A sum of squares for an Ising model with Dzyaloshinskii–Moriya terms on an open chain of three sites

Each site has a spin ½ with Pauli matrices X, Y, Z, and a string is a product of these. Enclose the lowest eigenvalue E₀ of
  (a) H = 2Z₁Z₂ + 2Z₂Z₃ + X₁Z₂ − Z₁X₂ + X₂Z₃ − Z₂X₃
  (b) H = 3Z₁Z₂ + 3Z₂Z₃ + 2X₁Z₂ − 2Z₁X₂ + 2X₂Z₃ − 2Z₂X₃
  (c) H = Z₁Z₂ + Z₂Z₃ + X₁Z₂ − Z₁X₂ + X₂Z₃ − Z₂X₃

Bounds are rounded outwards (lower ones down, upper ones up). Unless stated otherwise, percentages come from the rounded numbers as printed.

(a) Giving each term its own lowest eigenvalue, E₀ ≥ −8. The aim is to write the energy as a constant plus squares A†A, whose means cannot be negative. In A†A, two strings with real coefficients leave a cross term only if they commute, and a relative factor i reverses that. Take
  A₁ = 6Z₂X₃ + iY₂ + 3X₁X₃ + 5Z₁X₃ + Y₂Y₃
    A₁†A₁ = 72 + 12X₂X₃ + 36X₁Z₂ + 60Z₁Z₂ + 12X₂Z₃
  A₂ = 9Z₂ + 8Z₃ + 3X₂ − 4X₃ − 4iZ₁Y₂
    A₂†A₂ = 186 + 144Z₂Z₃ − 72Z₂X₃ − 72Z₁X₂ + 48X₂Z₃ − 24X₂X₃ + 24Z₁Z₂
Let W = 2A₁†A₁ + A₂†A₂, and compare it with the energy term by term:
operator | coefficient in W | in 72H
Z₁Z₂ | 2·60 + 24 = 144 | 144
Z₂Z₃ | 144 | 144
X₁Z₂ | 2·36 = 72 | 72
Z₁X₂ | −72 | −72
X₂Z₃ | 2·12 + 48 = 72 | 72
Z₂X₃ | −72 | −72
X₂X₃ | 2·12 − 24 = 0 | 0
1 | 2·72 + 186 = 330 | 0
So 72H = W − 330. As ⟨W⟩ ≥ 0, E₀ ≥ −55/12 ≥ −4.5834.

For an upper bound, take the state (unnormalized, with Z = 1 on ↑):
  2|↑↑↓⟩ − 6|↑↓↑⟩ + 2|↑↓↓⟩ − |↓↑↑⟩ − 5|↓↑↓⟩ − |↓↓↑⟩ on sites 1, 2 and 3, with ⟨X₁Z₂⟩ = −32/71, ⟨Z₁X₂⟩ = 6/71, ⟨Z₁Z₂⟩ = ⟨Z₂Z₃⟩ = −61/71, ⟨X₂Z₃⟩ = −6/71, ⟨Z₂X₃⟩ = 34/71
This gives ⟨H⟩ = 2·(−61/71) + 2·(−61/71) − 32/71 − 6/71 − 6/71 − 34/71 = −322/71 ≤ −4.5352.

Hence −4.5834 ≤ E₀ ≤ −4.5352, a gap of 1.1% of the trial energy's depth below the spectrum's mean (at 0). Numerically (uncertified) E₀ ≈ −4.5765, so the upper bound has 86% of the slack. Of the unrounded lower bound's slack in the ground state, in shares rounded to add up, the squares in turn hold 45%, 55%.

(b) Term by term, E₀ ≥ −14. Take
  A₁ = 2 + 2Z₂Z₃ + 4X₂Z₃ − 2iX₁Y₂Z₃ − 3iZ₁Y₂Z₃
    A₁†A₁ = 37 + 8Z₂Z₃ + 16X₂Z₃ − 8X₁X₂ − 12Z₁X₂ + 16X₁Z₂ + 24Z₁Z₂
  A₂ = 1 − 6Z₁X₂ − 2iY₁ − 4iZ₁Y₂X₃ + 4iZ₁Y₂Z₃
    A₂†A₂ = 73 − 12Z₁X₂ + 24X₁X₂ − 48Z₂X₃ + 48Z₂Z₃
Let W = 3A₁†A₁ + A₂†A₂:
operator | in W | in 24H
Z₁Z₂ | 3·24 = 72 | 72
Z₂Z₃ | 3·8 + 48 = 72 | 72
X₁Z₂ | 3·16 = 48 | 48
Z₁X₂ | 3·(−12) − 12 = −48 | −48
X₂Z₃ | 3·16 = 48 | 48
Z₂X₃ | −48 | −48
X₁X₂ | 3·(−8) + 24 = 0 | 0
1 | 3·37 + 73 = 184 | 0
So 24H = W − 184. Thus E₀ ≥ −23/3 ≥ −7.6667.

For an upper bound, take the state:
  3|↑↑↓⟩ − 7|↑↓↑⟩ + 4|↑↓↓⟩ − 4|↓↑↓⟩ − 2|↓↓↑⟩ + |↓↓↓⟩ on sites 1, 2 and 3, with ⟨X₁Z₂⟩ = −12/19, ⟨Z₁X₂⟩ = 32/95, ⟨Z₁Z₂⟩ = −67/95, ⟨X₂Z₃⟩ = −16/95, ⟨Z₂X₃⟩ = 12/19, ⟨Z₂Z₃⟩ = −61/95
This gives ⟨H⟩ = 3·(−67/95) + 3·(−61/95) + 2·(−12/19) − 2·(32/95) + 2·(−16/95) − 2·(12/19) = −144/19 ≤ −7.5789.

Hence −7.6667 ≤ E₀ ≤ −7.5789, a gap of 1.2% of the trial energy's depth below the spectrum's mean (at 0). Numerically E₀ ≈ −7.6212, so the lower bound has 52% of the slack. The squares hold 60%, 40%.

(c) Term by term, E₀ ≥ −6. Take
  A₁ = 4Z₂X₃ + iY₂ + 3X₁X₃ + 2Z₁X₃ + 2Y₂Y₃
    A₁†A₁ = 34 + 8X₂X₃ + 24X₁Z₂ + 16Z₁Z₂ + 16X₂Z₃
  A₂ = 3Z₂ + 2Z₃ + X₂ − 2X₃ − 2iZ₁Y₂
    A₂†A₂ = 22 + 12Z₂Z₃ − 12Z₂X₃ − 12Z₁X₂ + 4X₂Z₃ − 4X₂X₃ + 4Z₁Z₂
Let W = A₁†A₁ + 2A₂†A₂:
operator | in W | in 24H
Z₁Z₂ | 16 + 2·4 = 24 | 24
Z₂Z₃ | 2·12 = 24 | 24
X₁Z₂ | 24 | 24
Z₁X₂ | 2·(−12) = −24 | −24
X₂Z₃ | 16 + 2·4 = 24 | 24
Z₂X₃ | 2·(−12) = −24 | −24
X₂X₃ | 8 + 2·(−4) = 0 | 0
1 | 34 + 2·22 = 78 | 0
So 24H = W − 78. Thus E₀ ≥ −13/4 = −3.25.

For an upper bound, take the state:
  |↑↑↑⟩ + 5|↑↑↓⟩ − 7|↑↓↑⟩ + 6|↑↓↓⟩ − 4|↓↑↓⟩ − 3|↓↓↑⟩ + 2|↓↓↓⟩ on sites 1, 2 and 3, with ⟨X₁Z₂⟩ = −53/70, ⟨Z₁X₂⟩ = 31/70, ⟨Z₁Z₂⟩ = −31/70, ⟨X₂Z₃⟩ = ⟨Z₂Z₃⟩ = −29/70, ⟨Z₂X₃⟩ = 53/70
This gives ⟨H⟩ = −31/70 − 29/70 − 53/70 − 31/70 − 29/70 − 53/70 = −113/35 ≤ −3.2285.

Hence −3.25 ≤ E₀ ≤ −3.2285, a gap of 0.67% of the trial energy's depth below the spectrum's mean (at 0). Numerically E₀ ≈ −3.2361, so the lower bound has 65% of the slack. The squares hold 33%, 67%.